A two-dimensional donor in a disc with a magnetic field: hypervirial bounds

In effective atomic units, H = ½(−i∇ + A)² − 1/r acts in the 2D continuum region r < 12, with ψ = 0 at r = 12. The vector potential A_φ = 0.025r describes a uniform field B = 0.05. States go as e^(imφ). Use moments of the density to locate E, the lowest level with m = −2, and its force on the wall at r = R = 12, meaning −∂E/∂R at fixed potential. Levels are counted within that sector.

Bounds, including intermediate ones, are rounded outwards (lower ones down, upper ones up), and the e at which the search starts is rounded down. Gaps come from the printed numbers.

Here ½(m/r + A_φ)² = 2/r² − 0.05 + 0.0003125r². With r = 12x and e = 288E, u = √r × (radial function) obeys −u″ + Qu = eu, where Q = (15/4)/x² − 24/x − 72/5 + (324/25)x². Let ∫u² dx = 1 and w = u′(1)². For g(0) = 0, the commutator with g∂ + ∂g gives ⟨Dg⟩ = g(1)w, where Dg = ½g‴ + 2(e − Q)g′ − Q′g. So
  g = x: w = 2e + 24⟨1/x⟩ + 144/5 − (1296/25)⟨x²⟩
  g = x²: w = 4e⟨x⟩ − (15/2)⟨1/x⟩ + 72 + (288/5)⟨x⟩ − (1944/25)⟨x³⟩
  g = x³: w = 6e⟨x²⟩ − 12 + 120⟨x⟩ + (432/5)⟨x²⟩ − (2592/25)⟨x⁴⟩
  g = x⁴: w = 8e⟨x³⟩ − (21/2)⟨x⟩ + 168⟨x²⟩ + (576/5)⟨x³⟩ − (648/5)⟨x⁵⟩
  g = x⁵: w = 10e⟨x⁴⟩ + 216⟨x³⟩ + 144⟨x⁴⟩ − (3888/25)⟨x⁶⟩
  g = x⁶: w = 12e⟨x⁵⟩ + (45/2)⟨x³⟩ + 264⟨x⁴⟩ + (864/5)⟨x⁵⟩ − (4536/25)⟨x⁷⟩
  g = x⁷: w = 14e⟨x⁶⟩ + 60⟨x⁴⟩ + 312⟨x⁵⟩ + (1008/5)⟨x⁶⟩ − (5184/25)⟨x⁸⟩
  g = x⁸: w = 16e⟨x⁷⟩ + (231/2)⟨x⁵⟩ + 360⟨x⁶⟩ + (1152/5)⟨x⁷⟩ − (5832/25)⟨x⁹⟩
If Dg > 0 inside and g(1) ≤ 0, the two sides have opposite signs, so no level has that e. Dg is linear in e, so checking two energies excludes all between. The windows below are placed knowing the levels, from local-energy bounds.

The terms −0.05 + 0.0003125r² are at least −0.05. Removing the wall at r = 12 lowers every level, to the Coulomb level n = 2 + 1/2 = 5/2, so E ≥ −1²/(2·2.5²) − 0.05 = −0.1300. The search therefore starts at e = −38.

g = 2x − 4x² + 179x³ − 1041x⁴ + 2401x⁵ − 2743x⁶ + 1552x⁷ − 346x⁸ has g(1) = 0 and
  x·Dg = e(4x − 16x² + 1074x³ − 8328x⁴ + 24010x⁵ − 32916x⁶ + 21728x⁷ − 5536x⁸) + 78 − (11892/5)x + (321801/10)x² − (3988152/25)x³ + (16864317/50)x⁴ − (7596168/25)x⁵ + (525921/5)x⁶ − (4627008/25)x⁷ + (10449288/25)x⁸ − (8045568/25)x⁹ + (2017872/25)x¹⁰.
At e = −38 that is 78 − (12652/5)x + (327881/10)x² − (5008452/25)x³ + (32687517/50)x⁴ − (30405668/25)x⁵ + (6779961/5)x⁶ − (25268608/25)x⁷ + (15708488/25)x⁸ − (8045568/25)x⁹ + (2017872/25)x¹⁰, which stays above 0.79 on 0 < x < 1, coming closest near x = 1.
At e = −36 that is 78 − (12612/5)x + (327561/10)x² − (4954752/25)x³ + (31854717/50)x⁴ − (29205168/25)x⁵ + (6450801/5)x⁶ − (24182208/25)x⁷ + (15431688/25)x⁸ − (8045568/25)x⁹ + (2017872/25)x¹⁰, which stays above 0.2 on 0 < x < 1, coming closest near x = 0.36.
This excludes −38 ≤ e ≤ −36.

g = x + 3x² − 164x³ + 885x⁴ − 1992x⁵ + 2249x⁶ − 1268x⁷ + 286x⁸ has g(1) = 0 and
  x·Dg = e(2x + 12x² − 984x³ + 7080x⁴ − 19920x⁵ + 26988x⁶ − 17752x⁷ + 4576x⁸) + 3/2 + (11064/5)x − (287997/10)x² + (3361464/25)x³ − (13897539/50)x⁴ + (6195288/25)x⁵ − (443259/5)x⁶ + (3928176/25)x⁷ − (8554104/25)x⁸ + (6573312/25)x⁹ − (1667952/25)x¹⁰.
At e = −20 that is 3/2 + (10864/5)x − (290397/10)x² + (3853464/25)x³ − (20977539/50)x⁴ + (16155288/25)x⁵ − (3142059/5)x⁶ + (12804176/25)x⁷ − (10842104/25)x⁸ + (6573312/25)x⁹ − (1667952/25)x¹⁰, which stays above 0.53 on 0 < x < 1, coming closest near x = 0.58.
At e = −17 that is 3/2 + (10894/5)x − (290037/10)x² + (3779664/25)x³ − (19915539/50)x⁴ + (14661288/25)x⁵ − (2737239/5)x⁶ + (11472776/25)x⁷ − (10498904/25)x⁸ + (6573312/25)x⁹ − (1667952/25)x¹⁰, which stays above 1.4 on 0 < x < 1, coming closest near x = 0.25.
This excludes −20 ≤ e ≤ −17.

Local-energy bounds show that the lowest level is the only one between e = −36 and −20, with the next Δ ≈ 37.5 higher. For each degree of g, linear programs extend chains of excluded windows inwards from those two values until the steps become small, each aimed part of the way to the known level and checked exactly. On what is left, any g with g(1) = 1 puts w between the extremes of Dg.
degree | new windows | e ≥ | e ≤ | gap/Δ | w ≥ | w ≤ | seconds
4 | 0 | −36 | −20 | 0.43 | 0 | 28 | 0.07
6 | 0 | −36 | −20 | 0.43 | 0 | 27 | 0.09
8 | 8 | −35.5 | −27.7 | 0.21 | 5.9 | 14.3 | 0.2
10 | 13 | −31.7 | −30.1 | 0.043 | 9.7 | 11.4 | 0.4
12 | 13 | −31.36 | −31.21 | 0.0040 | 10.05 | 10.20 | 0.5
14 | 11 | −31.289 | −31.278 | 2.9e-4 | 10.122 | 10.134 | 0.6
16 | 16 | −31.2832 | −31.2815 | 4.5e-5 | 10.1281 | 10.1299 | 1
The best of these give −0.1086223 ≤ E ≤ −0.1086163, and the force w/(2R³) = w/3456 lies between 0.00293058 and 0.00293111.

The eigenfunction has e ≈ −31.28, ⟨1/x⟩ ≈ 2.383, ⟨x⟩ ≈ 0.4804 and ⟨x²⟩ ≈ 0.2564 (uncertified), so the first relation reads w ≈ −62.56 + 57.19 + 28.80 − 13.29 ≈ 10.1.